Cutting a C₂₂H₁₆ hydrocarbon with four hexagons into fragments: lower bounds in the Hubbard model

The molecule is C₂₂H₁₆, with the SMILES C=Cc1ccc2cc3c(ccc4cccc(C=C)c43)cc2c1. Its 22 carbons, numbered in that order, have one π orbital each, and the 25 bonds are 1–2–…–18, 20–21–22, 3–22, 6–21, 8–19, 9–20, 12–19 and 16–19. The Hamiltonian is H = −t Σ hᵢⱼ + U Σ nᵢ↑nᵢ↓, where hᵢⱼ = Σσ (c†ᵢσ cⱼσ + h.c.) hops along a bond. Here t = 1 and U = 3, so energies are in units of t.

We bound E₀, the lowest energy of this finite lattice model with 22 π electrons, using interacting pieces of at most six atoms.

Bounds are rounded outwards (lower ones down, upper ones up), unless marked “about”. Gaps and percentages come from the printed numbers.

From above, the best determinant found, which breaks spin symmetry with |n↑ − n↓| up to 0.77, gives −14.504 and a matrix-product state of bond dimension 300 gives E₀ ≤ −16.919, with a hopping energy of −26.5. For a lower bound, put xᵢ = nᵢ − 1 and qᵢ = xᵢ²/2. Since Σxᵢ = 0, the on-site terms equal 3Σqᵢ. If H is cut into pieces, E₀ is at least the sum of their lowest eigenvalues, each taken over all electron numbers N and spins S (Anderson's bound).

Start with the bonds. Each term is shared equally among those of the 25 pieces that contain it. Like pieces share a row.

piece | how many | N, S | energy ≥
−h₁₂ + 3q₁ + (3/2)q₂ | 2 | 2, 0 | −1.1697
−h₂₃ + (3/2)q₂ + q₃ | 14 | 2, 0 | −1.4704
−h₄₅ + (3/2)(q₄ + q₅) | 4 | 2, 0 | −1.3861
−h₆,₂₁ + q₆ + q₂₁ | 5 | 2, 0 | −1.5616

So E₀ ≥ −2×1.1697 − 14×1.4704 − 4×1.3861 − 5×1.5616 = −36.2774. The pieces' ground states disagree: ⟨q₂⟩ is 0.127 in {1, 2} but 0.175 in {2, 3} (the trial state has 0.127). Moving a little of a term to the piece where it contributes the higher energy raises the sum.

The next table tunes the shares, then adds a free-electron piece that spans the whole graph (its minimum is −Σ|one-electron levels|), and then lets overlapping pieces trade terms Sᵢ·Sⱼ, xᵢxⱼ and longer hops that cancel in the sum. A piece that lies inside a larger one is dropped. A linking piece is a bond that those rings miss, with its neighbours if that makes at most six.

pieces | how many | atoms in each | equal | tuned | free piece | trades | gap/hopping energy | seconds
bonds | 25 | 2 | −36.28 | −36.16 | −25.64 | −25.64 | 33% | 5.1
stars (an atom and its neighbours) | 20 | 3–4 | −22.06 | −19.67 | −19.67 | −19.57 | 10% | 9.8
connected triples | 36 | 3 | −24.63 | −22.65 | −21.48 | −21.41 | 17% | 18
hexagons with linking pieces | 6 | 5–6 | −20.86 | −20.37 | −19.85 | −19.59 | 10% | 20
connected sets of four | 60 | 4 | −24.50 | −19.50 | −19.50 | −18.87 | 7.4% | 95
bonds with all their neighbours | 23 | 4–6 | −21.95 | −19.04 | −19.04 | −18.17 | 4.7% | 91

For the bonds with all their neighbours, the three steps remove 58%, 0% and 17% of the equal shares' gap. The connected sets of four end above the hexagons with linking pieces, although the latter have up to six atoms. Without the free piece, the tuned bonds do worse than simply dropping U, which gives about −29.97.

Here is a whole certificate on the hexagons with linking pieces, with the shares from the column “free piece” rounded. A piece's slack is its mean in the trial state less its bound.

piece | copies | N, S | energy ≥ | slack
−(h₁₂ + h₂₃) − 0.4(h₃₄ + h₃,₂₂) + 3(q₁ + q₂) + 2.4q₃ + 0.1(q₄ + q₂₂) | 1 | 5, 1/2 | −2.096 | 0.124
−0.6h₃₄ − 0.5h₃,₂₂ − h₄₅ − 0.8h₅₆ − 0.4h₆,₂₁ − 0.7h₂₁,₂₂ + 0.6q₃ + 2.9(q₄ + q₂₂) + 3q₅ + 1.8(q₆ + q₂₁) | 1 | 6, 0 | −2.891 | 0.535
−0.7h₆₇ − 0.3(h₆,₂₁ + h₈₉) − 0.6(h₇₈ + h₉,₂₀ + h₂₀,₂₁) + 1.2(q₆ + q₂₁) + 3(q₇ + q₂₀) + 1.8q₈ + 1.3q₉ | 1 | 6, 0 | −2.066 | 0.550
−0.3h₈₉ − 0.4(h₈,₁₉ + h₁₂,₁₉) − 0.7(h₉,₁₀ + h₁₁,₁₂) − h₁₀,₁₁ + 1.2q₈ + 1.7(q₉ + q₁₂) + 3(q₁₀ + q₁₁) + 1.8q₁₉ | 1 | 6, 0 | −2.366 | 0.660
−0.7h₁₂,₁₃ − 0.1h₁₂,₁₉ − (h₁₃,₁₄ + h₁₄,₁₅) − 0.4h₁₅,₁₆ + 1.3q₁₂ + 3(q₁₃ + q₁₄) + 3.2q₁₅ − 0.1q₁₆ | 1 | 6, 0 | −2.294 | 0.195
−0.5h₁₅,₁₆ − 0.9h₁₆,₁₇ − 0.6h₁₆,₁₉ − h₁₇,₁₈ − 0.2q₁₅ + 3.1q₁₆ + 3(q₁₇ + q₁₈) + 1.2q₁₉ | 1 | 5, 1/2 | −2.154 | 0.207
−0.1(h₃,₂₂ + h₁₅,₁₆ + h₁₆,₁₇) − 0.2h₅₆ − 0.3(h₆₇ + h₆,₂₁ + h₉,₁₀ + h₁₁,₁₂ + h₁₂,₁₃ + h₂₁,₂₂) − 0.4(h₇₈ + h₈₉ + h₉,₂₀ + h₁₆,₁₉ + h₂₀,₂₁) − 0.6h₈,₁₉ − 0.5h₁₂,₁₉ | 1 | free | −6.088 | 0.764

So E₀ ≥ −2.096 − 2.891 − 2.066 − 2.366 − 2.294 − 2.154 − 6.088 = −19.955. The slacks add up to 3.035, which is this certificate's gap up to rounding, and 25% of that lies in the free piece. The best entry in the table of all the cuts gives −18.17 ≤ E₀ ≤ −16.919.